A two-dimensional donor near a hard hyperbolic hollow

Let r₁ and r₂ be the distances from z = −3 and z = 3 on the axis. An electron is kept to r₁ − r₂ > 3, with ψ = 0 on the boundary and H = −½∇² − 1/r₂, in effective atomic units. Enclose E, the lowest level that is odd in y, in the continuum (y, z) plane.

Bounds are rounded outwards (lower ones down, upper ones up), as are the least and greatest ratios before they are added. Gaps come from the printed numbers.

Removing the wall gives E ≥ −2/9.

With ξ, η = (r₁ ± r₂)/6 and ψ = y f(ξ)g(η), 2r₁r₂(H − ε)ψ/ψ = α(ξ) + β(η), where
  αf = (1 − ξ²)f″ − 3ξf′ − (18εξ² + 6ξ)f,
  βg = (η² − 1)g″ + 3ηg′ + (18εη² − 6η)g.
For positive f and g that vanish at the wall, min α + min β ≥ 0 proves E ≥ ε, and max α + max β ≤ 0 proves E ≤ ε, since (H − ε)ψ/ψ then has one sign (Barta). Write ε = −p²/18. Put t = (ξ − 1)/(ξ + 1) in f and η = 1 − ½t in g, with derivatives in t from now on. The form f = e^(−pξ)(ξ + 1)^σ u(t), with σ = 3/p − 1.5, keeps α bounded. When a quotient's numerator and denominator are expanded in t^j(1 − t)^(n − j), it is a weighted mean of the ratios of their coefficients.

At p = 1.35:
  324αu = −(324t − 648t² + 324t³)u″ − (486 − 1929.6t − 306t²)u′ − (392.31 + 286t)u,
  u = 6 + t,
  α = (−2839.86 − 178.71t + 20t²)/[324(6 + t)],
  with ratios −2839.86/1944 ≈ −1.461, −5858.43/4212 ≈ −1.391, −2998.57/2268 ≈ −1.322.
  βg = −(4t − t²)g″ − (6 − 3t)g′ − (7.8225 − 4.8225t + 0.455625t²)g, and a finite β needs g″(1) = −g′(1),
  g = (1 − t)(34 − 19t + 6t² − t³) = 34 − 53t + 25t² − 7t³ + t⁴,
  β = (52.035 − 28.4075t − 1.05375t² + 21.414375t³ − 7.55625t⁴ + 0.455625t⁵)/(34 − 19t + 6t² − t³),
  with ratios 52.035/34 ≈ 1.530, 231.7675/151 ≈ 1.535, 405.66625/270 ≈ 1.502, 368.158125/243 ≈ 1.515, 178.65625/110 ≈ 1.624, 36.8875/20 ≈ 1.844.
Since −1.47 + 1.50 > 0, E ≥ −0.10125.

At p = 1.32:
  242αu = −(242t − 484t² + 242t³)u″ − (363 − 1387.76t − 253t²)u′ − (352.5192 + 238t)u,
  u = 6 + t,
  α = (−2478.1152 − 392.7592t + 15t²)/[242(6 + t)],
  with ratios −2478.1152/1452 ≈ −1.707, −5348.9896/3146 ≈ −1.700, −2855.8744/1694 ≈ −1.686.
  βg = −(4t − t²)g″ − (6 − 3t)g′ − (7.7424 − 4.7424t + 0.4356t²)g,
  g = (1 − t)(41 − 23t + 7t² − t³) = 41 − 64t + 30t² − 8t³ + t⁴,
  β = (66.5616 − 35.4864t − 13.1316t² + 26.958t³ − 7.7916t⁴ + 0.4356t⁵)/(41 − 23t + 7t² − t³),
  with ratios 66.5616/41 ≈ 1.623, 297.3216/182 ≈ 1.634, 510.5388/325 ≈ 1.571, 440.2608/292 ≈ 1.508, 197.592/132 ≈ 1.497, 37.5456/24 ≈ 1.564.
Since −1.68 + 1.64 < 0, E ≤ −0.09680.

Polynomials fitted to flatten α and β do better, and are checked exactly. Numerical solutions guide the fits and each ε. The ranges are taken at ε ≈ E, and gaps are relative to the free level's binding 2/9.
degree | range of α | range of β | lower | upper | relative gap | seconds
2 | 4.7e-5 | 4.3 | −0.15 | −0.04 | 0.50 | 0.2
3 | 1.6e-6 | 0.45 | −0.107 | −0.095 | 0.054 | 0.2
4 | 1.0e-7 | 0.038 | −0.09941 | −0.09862 | 0.0036 | 0.1
6 | 9.6e-10 | 7.1e-5 | −0.0989740 | −0.0989724 | 7.2e-6 | 0.1
8 | 1.6e-11 | 2.1e-7 | −0.0989732002 | −0.0989731958 | 2.0e-8 | 0.2
α and β approach the separation constants −1.565 and 1.565 (uncertified).

Scaling the wall and both foci together:
nucleus's z | lower | upper
2.1 | −0.06808 | −0.06807
2.7 | −0.08716 | −0.08715
3 | −0.09898 | −0.09897
4.2 | −0.14646 | −0.14645